The spatial extent of cis-nitrous acid from energy bounds alone

cis-Nitrous acid, HONO, is a chain H–O–N–O′ with dihedral angle τ (0° is cis), with z pointing from O to N and H in the yz plane on the +y side. It has O–H = 0.99 Å, O–N = 1.37 Å, O′–N = 1.18 Å, ∠HON = 106°, ∠O′NO = 114° and τ = 0°. Ĥ is the Coulomb Hamiltonian of 8 electrons (16 more are frozen) in 8 orbitals: 1a″² 9a′² 2a″² 10a′² of Hartree–Fock (RHF) in cc-pVDZ, and the span of their 4 most occupied MP2 natural virtuals. Its rounded integrals define a finite-basis problem, not the continuum one. Energies are in mEh, with totals counted from E(RHF) = −204.660 Eh. The Fock levels are 1a″ −690 (38% on N), 9a′ −604 (51% on O), 2a″ −526 (63% on O), 10a′ −466 (52% on O′), 3a″ 208 (57% on N), 11a′ 658, 12a′ 829 (39% on N) and 4a″ 1173. Percentages are uncertified weights of orbitals on atoms and, below, of vectors in excitations i → a of the RHF determinant (only the largest are listed).

ψ is the lowest of 900 ¹A′ states (in Cs), and A is the spatial extent, Σr² over the 8 active electrons, about the centre of nuclear charge (in a₀²). Operators are projected on these states. Enclose ⟨A⟩ in ψ from the concavity of the lowest energy of Ĥ + λA, using a sharp floor under the second level and these trial states, found anew at each λ in fixed orbitals: configuration interaction truncated by excitation rank. Bounds are rounded outwards. Widths are taken from the printed bounds; other table entries, intermediate steps and diagnostics use unrounded values.

As exceptions, the worked example's bounds on ⟨A⟩, its δ, each λ* and ratios quoted in the text come from the printed numbers. The Ritz bound U is rounded up, and Temple's L down.

Shell by shell, RHF gives 2×4.915 (1a″) + 2×6.571 (9a′) + 2×6.089 (2a″) + 2×6.018 (10a′) ≈ 47.19. A's spectrum lies between A₋ = 34.2 and A₊ = 58. With ψ as a trial state, the lowest ¹A′ level of Ĥ + λ(A − 47.2) obeys E₀(λ) ≤ E₀(0) + λ(⟨A⟩ − 47.2). So ⟨A⟩ is enclosed by a Ritz bound U ≥ E₀(0) and Temple's L = E − σ²/(β − E) ≤ E₀(±λ), where E and σ are a trial state's mean energy and spread. β is the second level (at λ = 0, 78% 2a″ → 3a″) rounded down, and is proved by an untimed Cholesky factorization after lifting the lowest state. λ is in mEh per a₀².

CISDT (289 functions) has U = −89.7. At λ = 50, L = −128.06 − 104.40²/(191 + 128.06) ≈ −162.3, so ⟨A⟩ ≥ 47.2 + (−162.3 + 89.7)/50 ≈ 45.7. At λ = −50, L = −114.63 − 95.898²/(381 + 114.63) ≈ −133.2, so ⟨A⟩ ≤ 47.2 + (−89.7 + 133.2)/50 ≈ 48.1.
λ | E | σ | β | L | ⟨A⟩
−200 | −547.3 | 117 | 108 | −568.1 | ≤ 49.6
−100 | −200.7 | 84.9 | 379 | −213.2 | ≤ 48.5
−50 | −114.6 | 95.9 | 381 | −133.2 | ≤ 48.1
−20 | −92.2 | 102 | 344 | −116.1 | ≤ 48.6
−10 | −89.8 | 103 | 327 | −115.4 | ≤ 49.8
0 | −89.8 | 104 | 308 | −117.1 | –
10 | −92.3 | 105 | 288 | −121.3 | ≥ 44.0
20 | −97.4 | 105 | 266 | −127.8 | ≥ 45.2
50 | −128.1 | 104 | 191 | −162.3 | ≥ 45.7
100 | −230.4 | 105 | −4 | −278.9 | ≥ 45.3
200 | −634.4 | 226 | −619 | −3946.0 | ≥ 27.9

Summed over excited states, the uncertified curvature −E₀″(0) is χ = 2×1.32²/604 (72% 1a″ → 3a″) + 2×1.40²/889 (58% 9a′ → 11a′) + 2×1.83²/1470 (18% 9a′ 10a′² → 3a″² 11a′) + 2×1.09²/1494 (43% 1a″ 10a′ → 3a″ 12a′) + … ≈ 0.0251. If the uncertainty δ = U − L(0) = 27.4 and χ stayed constant, ±λ would give a width of 2δ/λ + χλ, which is least, 2.3, at λ* = √(54.8/0.0251) ≈ 47. Of the actual 2.4, rounding aside, about 54% comes from curvature, 40% from the errors of L and the rest from the error of U.

For each trial space, trying round λ in a range set by λ*, the excitation gap and A's spread, and with the width in units of 0.123, the distance from RHF's 47.186 to the uncertified true 47.063:
trial | dimension | ms each | δ | λ* | best λ tried | lower | upper | width
RHF | 1 | <0.1 | 550 | 210 | 50, −100 | A₋ | 56 | 180
CISD | 81 | 0.8 | 35 | 53 | ±50 | 45.2 | 48.5 | 27
CISDT | 289 | 5 | 27 | 47 | ±50 | 45.7 | 48.1 | 20
CISDTQ | 611 | 28 | 0.90 | 8.5 | ±10 | 46.84 | 47.29 | 3.7
CISDTQ5 | 819 | 60 | 0.45 | 6.0 | ±5 | 46.90 | 47.22 | 2.6
CISDTQ56 | 891 | 81 | 0.0054 | 0.66 | ±0.5 | 47.045 | 47.080 | 0.28

From CISDT to CISDTQ56, δ shrinks 5000-fold and the width 69-fold. The RHF value, 47.1864, is first excluded by CISDTQ56, and that proves that correlation in this space lowers ⟨A⟩ by 0.106 to 0.142 a₀². Of the uncertified shift, −0.123, changes of occupation (chiefly 1a″ −0.040, 2a″ −0.049, 10a′ −0.021, 3a″ +0.081 and 11a′ +0.020) supply −0.124. The other 0.001 is off-diagonal, A_pq times the density matrix, with its largest terms from 1a″–3a″ (2×1.03×(−0.0417) ≈ −0.086), 9a′–12a′ (2×1.42×0.0165 ≈ 0.047) and 2a″–4a″ (2×1.77×(−0.00711) ≈ −0.025).

Varying O′–N, with new orbitals, CISDTQ56 gives:
O′–N | RHF value | β − U | δ | λ | lower | upper
1.00 Å | 44.35 | 445 | 0.0096 | ±1 | 44.215 | 44.261
1.18 Å | 47.19 | 401 | 0.0054 | ±0.5 | 47.045 | 47.080
1.40 Å | 52.23 | 343 | 0.0099 | ±1 | 51.956 | 52.011
1.60 Å | 58.15 | 231 | 0.020 | ±1 | 57.744 | 57.839
1.90 Å | 67.14 | 183 | 0.035 | ±1 | 67.57 | 67.74

So ⟨A⟩ rises at each step from 1.00 Å to 1.90 Å.